Consistent marginals for the spin-1 XXZ bond-alternating chain with rhombic anisotropy

Each cell n ∈ ℤ has spins aₙ and bₙ of length 1 (ħ = 1), and

H = Σₙ [aˣₙbˣₙ + aʸₙbʸₙ + 0.25 aᶻₙbᶻₙ + 0.5 (bˣₙaˣₙ₊₁ + bʸₙaʸₙ₊₁) + 0.125 bᶻₙaᶻₙ₊₁ − 0.1 [(aˣₙ)² − (aʸₙ)² + (bˣₙ)² − (bʸₙ)²]].

Bound the ground-state energy per cell, e, by requiring a cluster's density matrix to look translation invariant.

Gaps and percentages come from the printed, rounded numbers, unless stated otherwise.

On the consecutive sites a₁, b₁, a₂, sharing each term equally among its copies gives

K = aˣ₁bˣ₁ + aʸ₁bʸ₁ + (1/4) aᶻ₁bᶻ₁ + (1/2) (bˣ₁aˣ₂ + bʸ₁aʸ₂) + (1/8) bᶻ₁aᶻ₂ − (1/20) [(aˣ₁)² − (aʸ₁)² + (aˣ₂)² − (aʸ₂)²] − (1/10) [(bˣ₁)² − (bʸ₁)²],

whose translates add up to H. The sectors of K begin at −1.889 for even parity of the number of steps down from all spins up and −1.9660 for odd. So e ≥ −1.9660 (bounds are verified and rounded outwards). Averaged over translations, the true state has the same reduced density matrix (marginal) on a₁ and a₂, and minimizing ⟨K⟩ under that condition raises the bound to −1.9451. To see what matters, each row below requires one more operator to have the same mean on all its copies in the cluster. Each was picked for its gain and simplicity, from up to 13 tried at that step.

operator | copies' means in the previous optimal density matrix | e ≥ | part of the full gain so far
(aᶻₙ)² | 0.49, 0.32 | −1.9464 | 94%
(aˣₙ)² − (aʸₙ)² | 0.109, 0.152 | −1.9451 | 100%

The multipliers of these conditions add terms that cancel between translates. Rounded, they give the certificate

K′ = aˣ₁bˣ₁ + aʸ₁bʸ₁ + 0.25 aᶻ₁bᶻ₁ + 0.5 (bˣ₁aˣ₂ + bʸ₁aʸ₂) + 0.125 bᶻ₁aᶻ₂ − 0.1 [(aˣ₁)² − (aʸ₁)²] − 0.1 [(bˣ₁)² − (bʸ₁)²] + 0.3 (aᶻ₁)² − 0.3 (aᶻ₂)².

The sectors of K′ begin at −1.939 for even parity and −1.94581 for odd. So e ≥ −1.9459. The last row's −1.9451 uses the multipliers before rounding, in a separate certificate.

On a₁…b₂, equal shares give −1.90396, and equal marginals on a₁b₁ and a₂b₂ give −1.89909.

operator | copies' means in the previous optimal density matrix | e ≥ | part of the full gain so far | lost if only this row is dropped (from unrounded values)
(aˣₙ)² | 0.839, 0.814 | −1.90307 | 18% | 37%
(bˣₙ)² | 0.806, 0.845 | −1.89965 | 89% | 14%
(aˣₙ)² − (aʸₙ)² | 0.140, 0.153 | −1.89949 | 92% | 10%
aᶻₙbᶻₙ | −0.345, −0.339 | −1.89915 | 99% | 7%

Rounded, the multipliers of these conditions give

K″ = 0.5 (aˣ₁bˣ₁ + aʸ₁bʸ₁) + 0.5 (aˣ₂bˣ₂ + aʸ₂bʸ₂) + 0.02 aᶻ₁bᶻ₁ + 0.23 aᶻ₂bᶻ₂ + 0.5 (bˣ₁aˣ₂ + bʸ₁aʸ₂) + 0.125 bᶻ₁aᶻ₂ − 0.12 [(aˣ₁)² − (aʸ₁)²] + 0.02 [(aˣ₂)² − (aʸ₂)²] − 0.05 [(bˣ₁)² − (bʸ₁)²] − 0.05 [(bˣ₂)² − (bʸ₂)²] + 0.32 (aˣ₁)² − 0.32 (aˣ₂)² − 0.1 (bˣ₁)² + 0.1 (bˣ₂)².

The sectors of K″ begin at −1.89921 for even parity and −1.822 for odd. So e ≥ −1.89921. The last row's −1.89915 uses the multipliers before rounding, and the full −1.89909 uses all the conditions, in separate certificates.

Matrix-product states of bond dimension χ give e ≤ −1.810 (χ = 2), −1.829 (χ = 4) and −1.830 (χ = 8 to 32). The best product state found has −1.602, so the correlation energy is about 0.228. The table's three lower bounds impose no condition, equal means for the terms of H, and equal marginals. The gap from the third to −1.830 is given relative to the correlation energy.

best cluster tried of each length | states | no condition | terms of H | marginals | gap | time
a₁b₁a₂ | 27 | −1.9660 | −1.966 | −1.9451 | 50% | 0.4 s
a₁…b₂ | 81 | −1.90396 | −1.9035 | −1.89909 | 30% | 0.06 s
a₁…a₃ | 243 | −1.899 | −1.865 | −1.855 | 11% | 0.5 s

Hence −1.855 ≤ e ≤ −1.830. The lower bound comes from the marginals on a₁…a₃, by a separate certificate that is not printed. On a₁…a₃, operators outside H close 29% of the gap left at −1.865.

uncertified mean | optimum on 3 spins | on 5 | trial state
aˣₙbˣₙ + aʸₙbʸₙ | −1.217 | −1.231 | −1.212
aᶻₙbᶻₙ | −0.257 | −0.307 | −0.288
bˣₙaˣₙ₊₁ + bʸₙaʸₙ₊₁ | −1.217 | −0.981 | −0.952
bᶻₙaᶻₙ₊₁ | −0.257 | −0.137 | −0.114
(aˣₙ)² − (aʸₙ)² | 0.113 | 0.194 | 0.281
(bˣₙ)² − (bʸₙ)² | 0.121 | 0.194 | 0.281
(aᶻₙ)² | 0.426 | 0.510 | 0.518

The optimum has entropy under 0.01 bits on a₁b₁a₂ but 1.39 on a₁, a drop that no translation-invariant state can have. On a₁…a₃ the drop is 0.59 bits.

With coefficient g on O = (aˣₙ)² − (aʸₙ)² + (bˣₙ)² − (bʸₙ)², equal marginals within a₁…a₃ and freshly optimized trial states with χ ≤ 16 give:

g | e ≥ | e ≤ | product state | gap | ⟨O⟩ at the optimum | in the trial state
−0.05 | −1.840 | −1.805 | −1.550 | 14% | 0.206 | 0.418
−0.1 | −1.855 | −1.830 | −1.602 | 11% | 0.388 | 0.562
−0.15 | −1.878 | −1.860 | −1.654 | 8.7% | 0.536 | 0.660
−0.2 | −1.908 | −1.895 | −1.707 | 6.9% | 0.653 | 0.736
−0.3 | −1.9818 | −1.9754 | −1.8150 | 4.0% | 0.816 | 0.852